Weighted cluster bounds for the Hubbard model on a chain with triangles, four-rings and four sites per cell at n = 1

Spin-½ electrons move on an infinite one-dimensional lattice with sites A, B, C and D in each cell. Each cell's bonds, with the far end's cell offset in brackets, are of four types:
  α: A–B, A–D
  β: A–C
  γ: B–D
  δ: A–D(1), B–A(1)
Coordination numbers are 5 for A, 3 for B and D, and 1 for C.

  H = −Σ_bonds t T_ij + Σ_sites U d_i,

with T_ij = Σ_σ (c†_iσ c_jσ + h.c.), n_i = n_i↑ + n_i↓ and d_i = n_i↑ n_i↓. Here t = 1 and U = 4. There is n = 1 electron per site, and e is the ground-state energy per site. How well do clusters of 2 to 8 sites, and stars, bound e from below?

Bounds are rounded outwards (lower ones down, upper ones up), and levels are rounded down unless marked “about”. Unless stated otherwise, gaps and percentages come from the printed numbers.

Single bonds. Sharing each site's terms equally among its bonds writes H − μ Σ n_i, with μ = 2, as a sum of two-site operators h.
  α, 2 per cell (1 = A, 2 = B): h = −T_12 + 0.8 d_1 + (4/3) d_2 − 0.4 n_1 − (2/3) n_2. With N = 0 to 4 electrons the lowest levels are 0, −8/15 − (1/15)√229 ≥ −1.5422, −8/15 − (2/15)√241 ≥ −2.6033, −8/15 − (1/15)√229 ≥ −1.5422 and 0.
  β, 1 per cell (1 = A, 2 = C): h = −T_12 + 0.8 d_1 + 4 d_2 − 0.4 n_1 − 2 n_2. The levels are 0, −1.2 − 0.2√41 ≥ −2.4807, −1.2 − 0.4√34 ≥ −3.5324, −1.2 − 0.2√41 ≥ −2.4807 and 0.
  γ, 1 per cell (1 = B, 2 = D): h = −T_12 + (4/3)(d_1 + d_2) − (2/3)(n_1 + n_2). The levels are 0, −5/3, −2/3 − (2/3)√10 ≥ −2.7749, −5/3 and 0.
  δ, 2 per cell (1 = A, 2 = D): the same h as α.
A cell has ⟨Σ n_i⟩ = 4, so e ≥ [2 × (−2.6033) − 3.5324 − 2.7749 + 2 × (−2.6033) + 2 × 4]/4 ≥ −2.1802.

Stars. Give each site its own terms, with μ = 2, and half of each of its bonds. Its neighbours then enter through a single orbital 2, with hopping ½√(Σt²).
  A: Σt² = 5 × 1², so h = −√1.25 T_12 + 4 d_1 − 2 n_1, with lowest levels 0, −2.5, −1 − √6 ≥ −3.4495, −2.5 and 0 for N = 0 to 4.
  B and D: Σt² = 3 × 1², so h = −√0.75 T_12 + 4 d_1 − 2 n_1, with lowest levels 0, −1 − 0.5√7 ≥ −2.3229, −3, −1 − 0.5√7 ≥ −2.3229 and 0 for N = 0 to 4.
  C: Σt² = 1², so h = −0.5 T_12 + 4 d_1 − 2 n_1, with lowest levels 0, −1 − 0.5√5 ≥ −2.1181, −1 − √2 ≥ −2.4143, −1 − 0.5√5 ≥ −2.1181 and 0 for N = 0 to 4.
So e ≥ [−3.4495 + 2 × (−3.0000) − 2.4143 + 2 × 4]/4 ≥ −0.9660.

Upper bounds come from trial states. Uncorrelated sites, filled at random so as to minimize just the on-site terms, have energy 0. A Hartree–Fock state in a tripled cell (local spins up to 0.44, a net spin of 0.11 per site, densities that differ by up to 0.06 on equivalent sites) gives e ≤ −0.5605. Matrix-product states of bond dimension 16, 40 and 100 give e ≤ −0.6451, −0.6772 and −0.6823. A gap is the distance from a lower bound to −0.6823, relative to the energy 0.6823 gained over the uncorrelated sites.

Anderson's clusters. Averaging a ground state over the lattice's symmetries keeps its energy and gives equivalent terms equal means. The equivalent sites are B ~ D. So if a cluster operator h has the same total coefficient, for each type of term, as one cell of H − μ Σ n_i, then 4e − 4μ = ⟨h⟩, which is at least the lowest level λ of h over all sectors of particle number and Sᶻ. Each bound has its own best μ, and a cluster's means refer to a mixture of the lowest states of h with the right density. Several clusters (I, II, …) may share h, and then their λ add. In equal sharing, each of them counts once for every symmetric copy that it has per cell. The table gives the lower bound on e when each total is shared equally, and when the shares are optimized. Sites are named by position, so B1 is site B of cell 1.
row | sites | shape | bonds | largest sector | equal weights | optimized | gap | seconds
(a) | A0 B0 D0; A0 C0 D1 | triangle; path | 2α 1γ; 1β 1δ | 9 | −1.2547 | −1.2346 | 81% | <0.1
(b) | A0 B0 C0; A0 B1 D1 | path; path | 1α 1β; 1γ 1δ | 9 | −1.6397 | −1.5554 | 128% | 0.1
(c) | A0 B0 C0 D0; A0 B0 D0 D1 | triangle, one dangling site; triangle, one dangling site | 2α 1β 1γ; 2α 1γ 1δ | 36 | −1.3621 | −1.3261 | 94% | 0.1
(d) | A0 B0 D0 A1; A0 B0 C0 D0 | triangle, one dangling site; triangle, one dangling site | 2α 1γ 1δ; 2α 1β 1γ | 36 | −1.3763 | −1.0805 | 58% | 0.3
(e) | A0 B0 C0 D0 D1 | triangle, two dangling sites | 2α 1β 1γ 1δ | 100 | −1.1134 | −1.0871 | 59% | 0.1
(f) | A0 B0 C0 D0 A1 | triangle, two dangling sites | 2α 1β 1γ 1δ | 100 | −1.1797 | −1.0673 | 56% | 0.1
(g) | A0 B0 C0 D0 A1 D1 | triangle, 4-ring, one dangling site | 3α 1β 1γ 2δ | 400 | −0.9530 | −0.8716 | 28% | 0.4
(h) | A0 A1 B1 C1 D1 A2 | triangle, three dangling sites | 2α 1β 1γ 2δ | 400 | −1.0597 | −1.0552 | 55% | 0.2
(i) | A0 B0 C0 D0 A1 B1 D1 | two triangles, 4-ring, one dangling site | 4α 1β 2γ 2δ | 1225 | −0.9186 | −0.8297 | 22% | 1
(j) | A0 B0 A1 B1 C1 D1 D2 | triangle, 4-ring, two dangling sites | 3α 1β 1γ 3δ | 1225 | −0.9588 | −0.7941 | 16% | 1
(k) | A0 B0 C0 D0 A1 B1 C1 D1 | two triangles, 4-ring, two dangling sites | 4α 2β 2γ 2δ | 4900 | −0.8756 | −0.8165 | 20% | 7
With equal weights (c), (d) and (j) each lose to some smaller cluster. Optimized, (g) with 6 sites beats every equal-weight row. At equal size, optimized (j) beats (i) despite having fewer bonds.

Number the sites as listed, from 1. Row (a) has bonds α 12 13, γ 23 in I and β 12, δ 13 in II. Its optimized weights, at μ = 2.63, round to
  h on I = −2(T_12 + T_13)/2 − T_23 + 1.51 d_1 + 3.65(d_2 + d_3)/2 − 1.44 n_1 − 3.04(n_2 + n_3)/2.
  h on II = −T_12 − 2 T_13 + 2.49 d_1 + 4.35 d_3 + 4 d_2 − 1.19 n_1 − 2.22 n_3 − 2.63 n_2.
With 0, 1, 2, … electrons the lowest levels are about 0.00, −3.49, −6.512, −6.514, −6.26, −5.11, −3.80 on I; 0.00, −4.06, −7.34, −8.945, −7.99, −5.16, −1.24 on II. The proved minima give e ≥ [−6.5137 − 8.9451 + 2.63 × 4]/4 = −1.2347. A separate certificate, not shown, has less rounded coefficients, and its own minima over all particle numbers give −1.2346.

Row (f) has bonds α 12 14, β 13, γ 24, δ 25. Its optimized weights, at μ = 1.87, round to
  h = −1.49 T_12 − 0.51 T_14 − T_13 − T_24 − 2 T_25 + 2.06 d_1 + 1.94 d_5 + 8.09 d_2 − 0.09 d_4 + 4 d_3 − 1.19 n_1 − 0.68 n_5 − 3.7 n_2 − 0.04 n_4 − 1.87 n_3.
The levels are about 0.00, −5.39, −8.76, −10.73, −11.753, −11.749, −11.741, −10.45, −8.13, −4.81, 1.04. The proved minimum gives e ≥ [−11.7530 + 1.87 × 4]/4 ≥ −1.0683. A separate certificate with less rounded coefficients gives −1.0673.

Row (g) has bonds α 12 14 56, β 13, γ 24, δ 16 25. Its optimized weights, at μ = 2.03, round to
  h = −1.04 T_12 − 0.73 T_14 − 0.23 T_56 − T_13 − T_24 − 0.99 T_16 − 1.01 T_25 + 3.74 d_1 + 0.26 d_5 + 5.83 d_2 + 1.25 d_4 + 0.92 d_6 + 4 d_3 − 1.91 n_1 − 0.12 n_5 − 3.09 n_2 − 0.77 n_4 − 0.2 n_6 − 2.03 n_3.
The levels are about 0.00, −4.47, −7.99, −9.98, −11.06, −11.43, −11.611, −11.582, −10.73, −9.40, −7.32, −4.17, −0.24. The proved minimum gives e ≥ [−11.6111 + 2.03 × 4]/4 ≥ −0.8728. A separate certificate with less rounded coefficients gives −0.8716.

Row (j) has bonds α 12 34 36, β 35, γ 46, δ 16 23 37. In its certificate, at μ = 2.12, h is the sum over rows of the coefficient times the average of the operators.
operators | equal share | mean at equal shares (uncertified) | optimized coefficient, rounded
T_ij on α bonds, total −2:
  T_12 | 1/3 | 1.44 | −0.09
  T_34 | 1/3 | 0.49 | −0.85
  T_36 | 1/3 | 0.40 | −1.06
T_ij on δ bonds, total −2:
  T_16 | 1/3 | 0.61 | −0.65
  T_23 | 1/3 | 0.57 | −0.75
  T_37 | 1/3 | 0.86 | −0.6
d_i on A, total 4:
  d_1 | 1/2 | 0.14 | −0.08
  d_3 | 1/2 | 0.16 | 4.08
d_i on B and D, total 8:
  d_2 | 1/4 | 0.14 | 0.44
  d_4 | 1/4 | 0.14 | 2.16
  d_6 | 1/4 | 0.15 | 5.11
  d_7 | 1/4 | 0.07 | 0.29
n_i on A, total −2.12:
  n_1 | 1/2 | 1.02 | 0.14
  n_3 | 1/2 | 1.00 | −2.26
n_i on B and D, total −4.24:
  n_2 | 1/4 | 1.03 | −0.04
  n_4 | 1/4 | 0.97 | −1.27
  n_6 | 1/4 | 0.97 | −2.74
  n_7 | 1/4 | 1.02 | −0.19
The terms that leave no choice add −T_35 − T_46 + 4 d_5 − 2.12 n_5.
The levels are about 0.00, −4.46, −8.10, −10.14, −11.25, −11.56, −11.654, −11.659, −11.613, −11.45, −10.82, −9.61, −7.51, −4.60, −0.96. The proved minimum gives e ≥ [−11.6589 + 2.12 × 4]/4 ≥ −0.7948. A separate certificate with less rounded coefficients gives −0.7941. Equal weights let ⟨T_12⟩ exceed ⟨T_36⟩ by 1.04, and the optimum brings both to about 0.57.

Reweighting (j) gains 0.1647, or 60% of its gap at equal weights. By the unrounded bounds of separate runs, reweighting only T_ij gives 43% of that gain, only d_i gives 4% and only n_i gives 2%. Reweighting all but T_ij gives 22%, all but d_i gives 51% and all but n_i gives 52%.

The gap 0.1118 of (j) splits among the terms of H by the difference of their uncertified means:
term | coefficient per site | mean in the bound | in the best trial state | part of the gap
T_ij on α bonds | −0.5 | 0.566 | 0.484 | 0.041
T_ij on β bonds | −0.25 | 0.826 | 1.139 | −0.078
T_ij on γ bonds | −0.25 | 1.196 | 1.227 | −0.008
T_ij on δ bonds | −0.5 | 0.964 | 0.634 | 0.165
d_i on A | 1 | 0.168 | 0.156 | −0.012
d_i on B and D | 2 | 0.124 | 0.111 | −0.026
d_i on C | 1 | 0.061 | 0.091 | 0.030

Result: −0.7941 ≤ e ≤ −0.6823, a gap of 16%. The lower bound comes from the separate certificate for row (j). The best mean-field energy found, −0.5605, is too high by 0.1218 to 0.2336.